He₂³⁺ at a bond length of 0.8 in a magnetic field of 6, m = −1: finding a lower bound with a short, complete proof

An electron moves around two fixed nuclei on the z axis: A, of charge 2, at z = −0.4, and B, of charge 2, at z = 0.4. Its distances are a from A, b from B and ρ from the axis. A magnetic field of strength 6 is parallel to z. In the symmetric gauge, and with spin left out, it adds 6²/8 times the squared distance from the axis, and 6/2 times the angular momentum about it. E is the lowest level with angular momentum −1 about the z axis. In atomic units, without the constant Coulomb energy between A and B,
  H = −∇²/2 + V, with V = −2/a − 2/b − 3 + 9ρ²/2.
A large variational calculation gives a computed E, which guides the searches but is not used in the proofs. The task is to prove a lower bound without a basis set, and to find an upper bound.

Use the prolate spheroidal coordinates λ = 5(a + b)/4 and μ = 5(a − b)/4, and let p = λ² − μ², so that λ ≥ 1, −1 ≤ μ ≤ 1 and V = 18(1 − μ²)(λ² − 1)/25 − 3 − 10λ/p. The lowest state is unique and has no nodes beyond those that its symmetry forces, so it is χ times a function of λ and μ that is even in μ, where χ = x − iy. As ∇²χ = 0, ∇²(χf) = χΔf, where Δf = ∇²f + 2∇χ·∇f/χ. Then
  |∇λ|² = 25(λ² − 1)/(4p), |∇μ|² = 25(1 − μ²)/(4p), ∇λ·∇μ = 0, Δλ = 25λ/p, Δμ = −25μ/p.

The local energy of φ = χ exp(−S) is
  W = Hφ/φ = V + ΔS/2 − |∇S|²/2.
For any state ψ of this form, integration by parts gives ⟨ψ|H − W|ψ⟩ = ∫|∇ψ − ψ∇φ/φ|²/2 ≥ 0, so E ≥ inf W (Barta's inequality). Here S must be finite inside the region. It may have cusps, but no kink across a surface, which would add a delta function to W. To be checked by hand, the proof must be short, so allow at most 20 terms in the numerator of W minus a constant, as one fraction in λ and μ. Limits are for ε → 0⁺. Proved bounds are rounded outwards, the window comes from the printed bounds, and its percentage is rounded up.

A beam search adds simple terms to S one at a time, within that limit, with constants sized from the variational calculation. At each step it keeps up to three forms of S, judged by their gap to the computed E and the length of the numerator, and in all it tries about 130. The steps below retrace the start of the winning form, and show in hindsight that all but the last fall short of the final bound. Each new term is compared with others that are picked afterwards, from those that do clearly worse, or from the best few of those that are too long for the search.

Start with S = αλ, for which
  W = −25α²(λ² − 1)/(8p) + 18(1 − μ²)(λ² − 1)/25 − 3 + 5(5α − 4)λ/(2p).
A search over simple configurations finds one that bounds inf W from above.
  At λ = 2, μ = 1 (on the axis, 0.40 from B), W is W₁ = −25α²/8 + 25α/3 − 29/3.
So inf W ≤ W₁ = −37/9 − 25(3α − 4)²/72. Whatever the coefficients, that is at most −4.1.

Some candidates for a term βf, with all the coefficients optimized (computed):
  f | terms in the numerator | best β | inf W
  λ²(1 − μ²) | 12 | 0.13 | −1.9
  1/(1.5 + μ) + 1/(1.5 − μ) | 25 | −0.12 | −4.6
  μ⁴/λ | 15 | −0.15 | −4.8
  ln(10 + λ² − μ²) | 25 | 0.55 | −4.9
Another candidate within the limit, λ(1 − μ²)(λ² − 1)/(1 + λ), does better at this step. But the winning form has f = λ²(1 − μ²), for which Δf = −25(1 − 4λ² − μ²)/(2p), so that S = αλ + βλ²(1 − μ²) and
  W = 25β(1 − μ²)(λ² − 1)/(4p) + 18(1 − μ²)(λ² − 1)/25 − 3 + 5(5α − 4)λ/(2p) + 75βλ²(1 − μ²)/(4p) + 25βλ²μ²/p − 25β²λ⁴μ²(1 − μ²)/(2p) − 25(α + 2βλ(1 − μ²))²(λ² − 1)/(8p).
A search over simple configurations finds a few that bound inf W from above.
  At λ = 2, μ = 1 (on the axis, 0.40 from B), W is W₁ = −25α²/8 + 25α/3 + 100β/3 − 29/3.
  At λ = 2, μ = 0 (in the midplane), W is W₂ = −75α²/32 − 75αβ/4 − 75β²/2 + 25α/4 + 375β/16 − 146/25.
So inf W ≤ W₁/12 + 11W₂/12 = −925α²/384 − 275αβ/16 − 275β²/8 + 925α/144 + 13975β/576 − 5543/900, which is concave. Whatever the coefficients, that is at most −1.75.

Some candidates for a term γf, with all the coefficients optimized (computed):
  f | terms in the numerator | best γ | inf W
  (1 − μ²)(λ² − 1)/λ | 25 | −0.087 | −1.68
  λμ² | 14 | 0.14 | −1.56
  μ²/λ | 20 | 0.089 | −1.81
  (1 − μ²)(λ² − 1)/(5 + λ)² | 31 | −4.5 | −1.59
  μ² | 12 | 0.13 | −1.72
The winning form has f = λμ², for which Δf = 25(λ − 3λμ²)/(2p), so that S = αλ + βλ²(1 − μ²) + γλμ².
The winning form has two more terms, (1 − μ²)(λ² − 1)/(1 + λ) and ln(5 + λ), which raise inf W to about −1.501 (computed). But no short proof is found beyond this step, so stop here.
This step's optimum has α ≈ 0.591, β ≈ 0.189 and γ ≈ 0.145. To leave room to round the coefficients, aim for E ≥ −1.57. No short proof of that is found, nor of E ≥ −1.6, so settle for E ≥ −1.7. The best bound proved along the way is E ≥ −1.53, with S = 16λ/25 + 79λ²(1 − μ²)/400 + 13λμ²/100 − 2(1 − μ²)(λ² − 1)/(25(1 + λ)), but its proof is not short enough to check by hand.

Round the coefficients to fractions one at a time, optimizing the rest again. Repeat with larger denominators, and keep the shortest proof found. With S = 5λ/8 + 7λ²(1 − μ²)/40 + λμ²/8,
  ∂S/∂λ = 5/8 + 7λ(1 − μ²)/20 + μ²/8
  ∂S/∂μ = λμ/4 − 7λ²μ/20
  ΔS = −5(7 − 55λ − 28λ² − 7μ² + 15λμ²)/(16p)
Multiply W + 1.7 by D = 12800(λ² − μ²), which is positive, one part at a time:
  D(V + 1.7) = −128000λ − 25856λ² + 25856μ² + 9216λ⁴ − 9216μ⁴ − 9216λ⁴μ² + 9216λ²μ⁴
  DΔS/2 = −14000 + 110000λ + 56000λ² + 14000μ² − 30000λμ²
  D|∇S|²/2 = 25(25 + 14λ + 5μ² − 14λμ²)²(λ² − 1) + 100λ²μ²(1 − μ²)(7λ − 5)²
    = −15625 − 17500λ + 10725λ² − 6250μ² + 17500λ³ + 14000λμ² + 4900λ⁴ + 18550λ²μ² − 625μ⁴ − 21000λ³μ² + 3500λμ⁴ − 4900λ⁴μ² − 6775λ²μ⁴ + 3500λ³μ⁴
  N = D(W + 1.7) = 1625 − 500λ + 19419λ² + 46106μ² − 17500λ³ − 44000λμ² + 4316λ⁴ − 18550λ²μ² − 8591μ⁴ + 21000λ³μ² − 3500λμ⁴ − 4316λ⁴μ² + 15991λ²μ⁴ − 3500λ³μ⁴
Using the symmetry, put λ = 1 + v, with 0 ≤ μ ≤ 1 and v ≥ 0. Then
  N = 7360 + 3102v + 240μ² − 7185v² − 35364μ²v − 236v³ + 400μ⁴ + 18554μ²v² + 4316v⁴ + 17982μ⁴v + 3736μ²v³ + 5491μ⁴v² − 4316μ²v⁴ − 3500μ⁴v³
    = 300v(4 − 7μ²)² + (21 + 130μ²)(6 − 7v)² + 4160(1 − v²)²(1 − μ²) + 2000(1 − 2μ²v)² + 17v²(1 − μ²)(6 − 7v)²/6 + (1 − μ²)(1680 + 12v³ + 15054μ²v² + 103v⁴ + 21000μ²v³)/6 + 164 + 66v + 4v² + 356μ²v + 400μ⁴ + 1457μ²v² + 3282μ⁴v
In the final forms, every term is a product of squares and of factors that are nonnegative in the allowed ranges, so W ≥ −1.7 everywhere, and E ≥ −1.7.

For an upper bound, try ψ = χP exp(−S), with S = αλ and P a polynomial. With the parameters optimized (computed), a constant polynomial gives −1.089. Add up to three more terms, one at a time, for as long as each closes at least 5% of the gap to the computed E and leaves the working short.
For the first of them, eight candidates are tried. The best, and a few of those that do clearly worse, would give:
  (1 − μ²)(λ² − 1): −1.265
  λμ²: −1.198
  μ⁴: −1.121
  λ²: −1.251
Keep (1 − μ²)(λ² − 1).
The other seven are tried for the next term, and are listed in the same way:
  μ²: −1.294
  λ: −1.389
  λμ²: −1.315
  λ²: −1.331
Keep λ.
The other six are tried for the next term. The best, μ², would give −1.390, which gains too little, so it is not kept.

Take S = 8λ/5 and P = 6 + 3(1 − μ²)(λ² − 1) − 16λ. By the variational principle E ≤ ⟨WP² + |∇P|²/2⟩/⟨P²⟩, where ⟨X⟩ is the mean of X with weight |χ|² exp(−2S). Here
  W = V + ΔS/2 − |∇S|²/2 = 8/p − 93/25 + 10λ/p − 8λ²/p + 18λ²/25 + 18μ²/25 − 18λ²μ²/25
  P² = 9 − 96λ + 274λ² + 18μ² − 96λ³ − 96λμ² + 9λ⁴ + 9μ⁴ + 96λ³μ² − 18λ⁴μ² − 18λ²μ⁴ + 9λ⁴μ⁴
  |∇P|²/2 = −25(64 − 48λ − 55λ² − 9μ² + 48λ³ + 48λμ² − 9λ⁴ + 9μ⁴ − 48λ³μ² + 9λ⁴μ² − 9λ²μ⁴)/(2p)
The volume element times |χ|² is proportional to (1 − μ²)(λ² − 1)(λ² − μ²), with μ from 0 to 1 and λ from 1 to ∞. Every integrand is then a polynomial times exp(−kλ), and the integrals Aₙ of λⁿ exp(−kλ) obey Aₙ = A₀ + nAₙ₋₁/k.
With the exact means, ⟨P²⟩ ≈ 340.13 and ⟨WP² + |∇P|²/2⟩ ≈ −472.16, which proves E ≤ −1.388.

Together, −1.7 ≤ E ≤ −1.388, a window of 0.312. The continuum for this symmetry starts at 3, so the state is bound, and the window is at most 7.2% of its binding energy.